Ground-state bootstrap of a soft mode with two components

On the whole of ℝ², with ħ = 1, H = ½(p_x² + p_y²) + V and
  V = (x² + y²) + (x² + y²)² − 0.25x²y² + xy.
Bound the ground energy E₀ on both sides.

Bounds, including derived ones, are rounded outwards (lower ones down, upper ones up). Widths, growth factors and percentages come from the printed numbers, and keep two significant digits.

Expanded, V = x⁴ + 1.75x²y² + y⁴ + x² + xy + y². The ground state is invariant under (x, y) → (−x, −y) and (x, y) → (y, x). The partial derivatives of V are
  V_x = 4x³ + 3.5xy² + 2x + y
  V_y = 3.5x²y + 4y³ + x + 2y
Stationarity, ⟨[H, O]⟩ = 0, gives
  O = xp_x: ⟨p_x²⟩ = 4⟨x⁴⟩ + 3.5⟨x²y²⟩ + 2⟨x²⟩ + ⟨xy⟩
So E₀ = ⟨ε⟩, with ε = 3x⁴ + 5.25x²y² + 3y⁴ + 2x² + 2xy + 2y².

Every state has ⟨O†O⟩ ≥ 0, and the ground state also has ⟨O†[H, O]⟩ ≥ 0, as O cannot lower its energy. For O = ∂_x + W, with a polynomial W, these are ⟨P⟩ ≥ 0 and ⟨N⟩ ≥ 0, where
  P = xV_x + W² − W_x, N = ½V_xx − 2WV_x + 0.5|∇W|², and likewise in the other variables.

From below:
  O = ∂_x + 2x + 0.3y: P₁ = 4x⁴ + 3.5x²y² + 6x² + 2.2xy + 0.09y² − 2
  O = ∂_y + 0.3x + 2y: P₂ = 3.5x²y² + 4y⁴ + 0.09x² + 2.2xy + 6y² − 2
  ε − 0.5P₁ − 0.5P₂ = x⁴ + 1.75x²y² + y⁴ − 1.045x² − 0.2xy − 1.045y² + 2
This equals 1.64 + vᵀGv, where the positive pivots of G's Gaussian elimination show that it is a sum of squares:
  v = (y², xy, x², 1), G = [1, 0, 0.7, −0.5225; 0, 0.35, 0, −0.1; 0.7, 0, 1, −0.5225; −0.5225, −0.1, −0.5225, 0.36], pivots ≈ 1.0, 0.35, 0.51, 0.010
Hence E₀ ≥ 1.64.

From above:
  O = ∂_x + 2.6x: N₃ = −20.8x⁴ − 18.2x²y² − 4.4x² − 5.2xy + 1.75y² + 4.38
  O = ∂_y + 2.6y: N₄ = −18.2x²y² − 20.8y⁴ + 1.75x² − 5.2xy − 4.4y² + 4.38
  −ε − 0.2N₃ − 0.2N₄ = 1.16x⁴ + 2.03x²y² + 1.16y⁴ − 1.47x² + 0.08xy − 1.47y² − 1.752
This equals −2.29 + vᵀGv:
  v = (y², xy, x², 1), G = [1.16, 0, 0.95, −0.735; 0, 0.13, 0, 0.04; 0.95, 0, 1.16, −0.735; −0.735, 0.04, −0.735, 0.538], pivots ≈ 1.2, 0.13, 0.38, 0.014
Hence E₀ ≤ 2.29.

Give weight 1 to x and y and weight 2 to each momentum. Both conditions, for all O up to a total weight, and stationarity, for products of two such O, form a semidefinite program in the moments. Its least and greatest ⟨H⟩ bound E₀, and its duals are checked exactly. The width between the bounds is relative to the zero-point energy, E₀ − min V ≈ 1.93.

constraints | free moments | lower | upper | width | seconds
⟨V⟩ with position moments only | 5 | −0.0001 | none | — | 0.02
weight 2, without ⟨O†[H, O]⟩ ≥ 0 | 5 | 1.71 | none | — | 0.02
weight 2 (8 operators) | 5 | 1.71 | 2.25 | 0.28 | 0.04
weight 3 (16 operators) | 10 | 1.9290 | 1.949 | 0.010 | 0.05
weight 4 (30 operators) | 16 | 1.9301065 | 1.93024 | 6.9×10⁻⁵ | 0.08
weight 5 (50 operators) | 25 | 1.93010927 | 1.93010936 | 4.7×10⁻⁸ | 0.2

Trial states give E₀ ≤ 1.942 (Hartree product) and E₀ ≤ 1.93010928 (44 oscillator states a variable). The bootstrap's upper bound passes the first at weight 4.

With constraints left out at weight 4, each bound's distance from the opposite end of the best interval, [1.93010927, 1.93010928], grows by the factor in brackets:

restriction | lower | upper
no product of two momenta | 1.930078 (×11) | 1.93024 (×1.0)
no O above weight 2 mixes variables | 1.9264 (×1300) | 1.942 (×91)
⟨O†O⟩ only without momenta | 1.897 (×12000) | 1.945 (×110)
⟨O†[H, O]⟩ ≥ 0 only to weight 3, stationarity kept | 1.9290 (×400) | 1.949 (×140)
⟨O†O⟩ only to weight 3 | 1.92929 (×290) | 1.9332 (×24)

The same constraints bound other means. The further columns are uncertified.

mean of | certified at weight 4 | a loose optimum at weight 2, without ⟨O†[H, O]⟩ ≥ 0 | Hartree product state
x² | [0.22179, 0.22188] | 0.26 | 0.22
xy | [−0.01949, −0.01941] | −0.033 | 0 within 10⁻⁴
x⁴ | [0.13893, 0.13901] | 0.067 | 0.14
p_x² | [1.14531, 1.14544] | 0.98 | 1.15

The covariance of x and y is in [−0.01949, −0.01941], so they are anticorrelated. A Gaussian with variances 0.22 and 0.22 gives E₀ ≤ 1.9515, above the best upper bound by 1.1% of the zero-point energy. The harmonic approximation min V + ½Σω, with min V ≈ 0 and ω ≈ 1, 1.73, gives 1.365, which is provably too low.